Sharing out the kinetic energy in H₅⁴⁺ as a piece of the face-centred cubic lattice

Nuclei 1–5, each of charge 1, are fixed at (0,1,1), (1,0,1), (1,1,0), (1,1,2) and (2,2,2), in units of 1.2/√2. An electron in ℝ³, at distances r₁, …, r₅ from them, has H = −½Δ − 1/r₁ − … − 1/r₅ in atomic units. How well do fragments of fewer than 5 nuclei bound its ground energy E from below?

Bounds are rounded outwards (lower ones down, upper ones up). Gaps, and the percentages of them closed, come from the printed bounds.

The point group Cs makes the sites within {1,2} equivalent. The distances are
site | to 1 | to 2 | to 3 | to 4 | to 5
1 | 0 | 1.2 | 1.2 | 1.2 | 2.08
3 | 1.2 | 1.2 | 0 | 1.70 | 2.08
4 | 1.2 | 1.2 | 1.70 | 0 | 1.2
5 | 2.08 | 2.08 | 2.08 | 1.2 | 0

If H is an average of Hamiltonians with charges on fewer sites, E is at least the average of their ground energies, since H's ground state is a trial state for each of these fragments. If each fragment's weight is shared among its images under Cs, it's enough to match the total charges 2 on {1,2}, 1 on {3}, 1 on {4} and 1 on {5}. Single atoms do best with charge 5 each and the weights 2/5, 1/5, 1/5 and 1/5, which gives E ≥ −12.5. For more sites, a search with linear programs picks weights, and charges in steps of 0.5. Pairs are certified in spheroidal coordinates, larger fragments by Birman–Schwinger.

With nearest-neighbour pairs:
−½Δ − 2.5/r₁ − 2.5/r₂ (sites 1.2 apart) ≥ −5.694, weight 1/5
−½Δ − 2.5/r₁ − 2.5/r₃ (sites 1.2 apart) ≥ −5.694, weight 2/5
−½Δ − 2.5/r₄ − 2.5/r₅ (sites 1.2 apart) ≥ −5.694, weight 2/5
The charges add up: (1/5)(5) + (2/5)(2.5) = 2 on {1,2}; (2/5)(2.5) = 1 on {3}; (2/5)(2.5) = 1 on {4}; (2/5)(2.5) = 1 on {5}. So E ≥ −(1/5)(5.694) − (2/5)(5.694) − (2/5)(5.694) ≥ −5.694.

With all pairs:
−½Δ − 2.5/r₁ − 2.5/r₂ (sites 1.2 apart) ≥ −5.694, weight 1/5
−½Δ − 2.5/r₁ − 2.5/r₅ (sites 2.08 apart) ≥ −4.462, weight 2/5
−½Δ − 2.5/r₃ − 2.5/r₄ (sites 1.70 apart) ≥ −4.848, weight 2/5
The charges add up: (1/5)(5) + (2/5)(2.5) = 2 on {1,2}; (2/5)(2.5) = 1 on {3}; (2/5)(2.5) = 1 on {4}; (2/5)(2.5) = 1 on {5}. So E ≥ −(1/5)(5.694) − (2/5)(4.462) − (2/5)(4.848) ≥ −4.863.

With triples:
−½Δ − 1.5/r₁ − 1.5/r₂ − 2/r₅ (sites 1.2, 2.08, 2.08 apart) ≥ −3.737, weight 1/2
−½Δ − 1/r₁ − 2/r₃ − 2/r₄ (sites 1.2, 1.2, 1.70 apart) ≥ −4.419, weight 1/2
The charges add up: (1/2)(3) + (1/2)(1) = 2 on {1,2}; (1/2)(2) = 1 on {3}; (1/2)(2) = 1 on {4}; (1/2)(2) = 1 on {5}. So E ≥ −(1/2)(3.737) − (1/2)(4.419) ≥ −4.078.

With quadruples:
−½Δ − 1/r₁ − 1/r₂ − 1/r₃ − 1.5/r₄ (sites 1.2, 1.2, 1.2, 1.2, 1.2, 1.70 apart) ≥ −3.739, weight 1/3
−½Δ − 1.5/r₁ − 1.5/r₂ − 1/r₃ − 2/r₅ (sites 1.2, 1.2, 2.08, 1.2, 2.08, 2.08 apart) ≥ −4.611, weight 7/30
−½Δ − 1.5/r₁ − 1.5/r₂ − 1/r₄ − 1.5/r₅ (sites 1.2, 1.2, 2.08, 1.2, 2.08, 1.2 apart) ≥ −4.428, weight 1/15
−½Δ − 1/r₁ − 1/r₃ − 1/r₄ − 1/r₅ (sites 1.2, 1.2, 2.08, 1.70, 2.08, 1.2 apart) ≥ −2.820, weight 7/30
−½Δ − 1.5/r₁ − 1.5/r₃ − 1.5/r₄ − 1.5/r₅ ≥ −4.836, weight 2/15
The charges add up: (1/3)(2) + (7/30)(3) + (1/15)(3) + (7/30)(1) + (2/15)(1.5) = 2 on {1,2}; (1/3)(1) + (7/30)(1) + (7/30)(1) + (2/15)(1.5) = 1 on {3}; (1/3)(1.5) + (1/15)(1) + (7/30)(1) + (2/15)(1.5) = 1 on {4}; (7/30)(2) + (1/15)(1.5) + (7/30)(1) + (2/15)(1.5) = 1 on {5}. So E ≥ −(1/3)(3.739) − (7/30)(4.611) − (1/15)(4.428) − (7/30)(2.820) − (2/15)(4.836) ≥ −3.921.

All 5 nuclei together, with 10 Sturmian shells each, give −3.7712 ≤ E ≤ −3.7664 in 1.6 s. Gaps are measured from −3.7664.
fragments | site sets tried | lower | gap/(−E) | previous gap closed | added time
atoms | 4 | −12.5 | 232% | – | –
nearest-neighbour pairs | 4 | −5.694 | 51% | 78% | 90 ms
all pairs | 7 | −4.863 | 29% | 43% | 0.2 s
triples | 7 | −4.078 | 8.3% | 72% | 10 s
quadruples | 4 | −3.921 | 4.1% | 50% | 17 s

By weight, the chosen pairs are 1.75 apart, against 1.51 over all 10 pairs. Searching again without one pair and its equivalents takes −4.863 to −5.202 for {1,5}, −5.202 for {3,4} and −5.032 for {1,2}. The pair bound lets each fragment choose its own state, with these uncertified moments:
state | ⟨−½Δ⟩ | ⟨1/r⟩ at 1,2 | ⟨1/r⟩ at 3 | ⟨1/r⟩ at 4 | ⟨1/r⟩ at 5
{1,2}, charges 2.5, 2.5 | 2.97 | 1.73 | – | – | –
{1,5}, charges 2.5, 2.5 | 2.78 | 1.45 | – | – | 1.45
{3,4}, charges 2.5, 2.5 | 2.73 | – | 1.52 | 1.52 | –
all 5 | 1.2 | 1.11 | 0.946 | 1.11 | 0.650
On average they pay 2.80 of kinetic energy for 7.66 of attraction, where the real state pays 1.2 for 5.0.

The nuclei repel by at least 7.032, so the −5.694 from nearest-neighbour pairs, unlike the atoms' bound, puts this geometry above −0.5, the energy of hydrogen and 4 distant bare nuclei.